Sharing the kinetic energy among the terms of the potential −0.25/r + 10r + r⁴ in four dimensions

In the continuum in four dimensions, H = −∇² + V(r) (ħ = 1, mass ½), with V(r) = −0.25/r + 10r + r⁴. Bound the lowest level E for ℓ = 0, ℓ = 2 and ℓ = 4 by splitting H into three one-term problems. Errors, in brackets, are relative to the kinetic energy.

Bounds are rounded outwards (lower ones down, upper ones up), and the scaled levels ε are rounded down. Errors come from the printed numbers.

Give each term a share x of T = −∇². The lowest level of a sum is at least the sum of the lowest levels, which by scaling are 0.0625ε/x for −0.25/r, 10^(2/3) x^(1/3) ε for 10r and x^(2/3) ε for r⁴. Each ε is the level for coefficients of unit size. It depends on λ, where the centrifugal term is (λ² − ¼)/r². For −1/r, ε = −1/(1 + 2λ)². Validated node counts bound ε from below in the other cases. The best shares make ⟨T⟩ equal in the pieces' own ground states. Next, λ²/r² can have its own shares y, so that a piece's kinetic part is proportional to x(−d²/dr² − 1/(4r²)) + yλ²/r², and its own λ is λ√(y/x). The best y make the pieces agree on ⟨1/r²⟩ too. Moments are uncertified, as is a piece's slack, which is its energy in the true state minus its lowest level. Errors are measured from the middle of the true level's interval.

For ℓ = 0, λ = 1, and the true level has 13.93218 < E < 13.93219, ⟨T⟩ ≈ 5.66 and ⟨1/r²⟩ ≈ 2.91. With ε = −1/9, 2.87209 and 5.39422, equal shares give −0.021 + 9.243 + 2.593, or E ≥ 11.81 (37%), and ⟨T⟩ ≈ 0.0625, 9.24 and 5.19. Shares 0.0351, 0.7029 and 0.262 give −0.1978 + 11.8530 + 2.2087, or E ≥ 13.863 (1.2%), with ⟨T⟩ ≈ 5.64, 5.62 and 5.62, and ⟨1/r²⟩ ≈ 3.76, 2.99 and 2.59. With both kinds of share:
term | x | y | own λ | ε | level | ⟨1/r²⟩ | share of slack
−0.25/r | 0.015 | 0.0511 | 1.8457 | −0.0454349 | −0.1893 | 2.92 | 11%
10r | 0.655 | 0.7389 | 1.0621 | 2.93499 | 11.8310 | 2.92 | 32%
r⁴ | 0.33 | 0.21 | 0.79772 | 4.73376 | 2.2606 | 2.92 | 57%
This sums to E ≥ 13.902 (0.53%), so y removes 56% of the error. The radial function exp(−½(r/b)²) has ⟨H⟩ ≈ 2/b² − 0.221557/b + 13.293404b + 6b⁴. At b = 0.595 that is 5.64932 − 0.37236 + 7.90958 + 0.75200, so E ≤ 13.9386 (0.11%). The radial function exp(−½(r/b)^1.9) has ⟨H⟩ ≈ 1.807005/b² − 0.212386/b + 13.95651b + 7.49603b⁴. At b = 0.565 that is 5.66060 − 0.37590 + 7.88543 + 0.76388, so E ≤ 13.9341 (0.034%).

For ℓ = 2, λ = 3, and the true level has 25.09862 < E < 25.09863, ⟨T⟩ ≈ 11.1 and ⟨1/r²⟩ ≈ 0.920. With ε = −1/49, 4.65816 and 12.8431, equal shares give −0.004 + 14.99 + 6.17, or E ≥ 21.1 (36%), and ⟨T⟩ ≈ 0.0115, 15.0 and 12.3. Shares 0.0107, 0.5263 and 0.463 give −0.1192 + 17.4566 + 7.6864, or E ≥ 25.023 (0.68%), with ⟨T⟩ ≈ 11.1, 11.1 and 11.1, and ⟨1/r²⟩ ≈ 1.06, 0.951 and 0.880. With both kinds of share:
term | x | y | own λ | ε | level | ⟨1/r²⟩
−0.25/r | 0.0031 | 0.0129 | 6.1198 | −0.00570498 | −0.1150 | 0.916
10r | 0.41 | 0.5621 | 3.5127 | 5.06067 | 17.4503 | 0.921
r⁴ | 0.5869 | 0.425 | 2.5529 | 11.0501 | 7.7460 | 0.921
This sums to E ≥ 25.081 (0.16%), so y removes 77% of the error. The radial function r² exp(−½(r/b)^2.1) has ⟨H⟩ ≈ 4.50422/b² − 0.146278/b + 18.29775b + 15.6398b⁴. At b = 0.637 that is 11.10045 − 0.22964 + 11.65567 + 2.57507, so E ≤ 25.1016 (0.027%).

For ℓ = 4, λ = 5, and the true level has 36.27594 < E < 36.27595, ⟨T⟩ ≈ 17.2 and ⟨1/r²⟩ ≈ 0.568. With ε = −1/121, 6.14867 and 21.59, equal shares give −0.002 + 19.79 + 10.38, or E ≥ 30.1 (36%), and ⟨T⟩ ≈ 0.00465, 19.8 and 20.8. Shares 0.00548, 0.411 and 0.58352 give −0.0943 + 21.2192 + 15.0761, or E ≥ 36.201 (0.44%), with ⟨T⟩ ≈ 17.2, 17.2 and 17.2, and ⟨1/r²⟩ ≈ 0.625, 0.586 and 0.555. With both kinds of share:
term | x | y | own λ | ε | level | ⟨1/r²⟩
−0.25/r | 0.0014 | 0.00618 | 10.505 | −0.00206421 | −0.0922 | 0.569
10r | 0.29 | 0.436 | 6.1308 | 6.91485 | 21.2446 | 0.569
r⁴ | 0.7086 | 0.55782 | 4.4363 | 19.014 | 15.1127 | 0.569
This sums to E ≥ 36.265 (0.064%), so y removes 85% of the error. The radial function r⁴ exp(−½(r/b)^2.2) has ⟨H⟩ ≈ 7.768373/b² − 0.123313/b + 21.1352b + 24.80026b⁴. At b = 0.671 that is 17.25381 − 0.18377 + 14.18172 + 5.02743, so E ≤ 36.2792 (0.019%).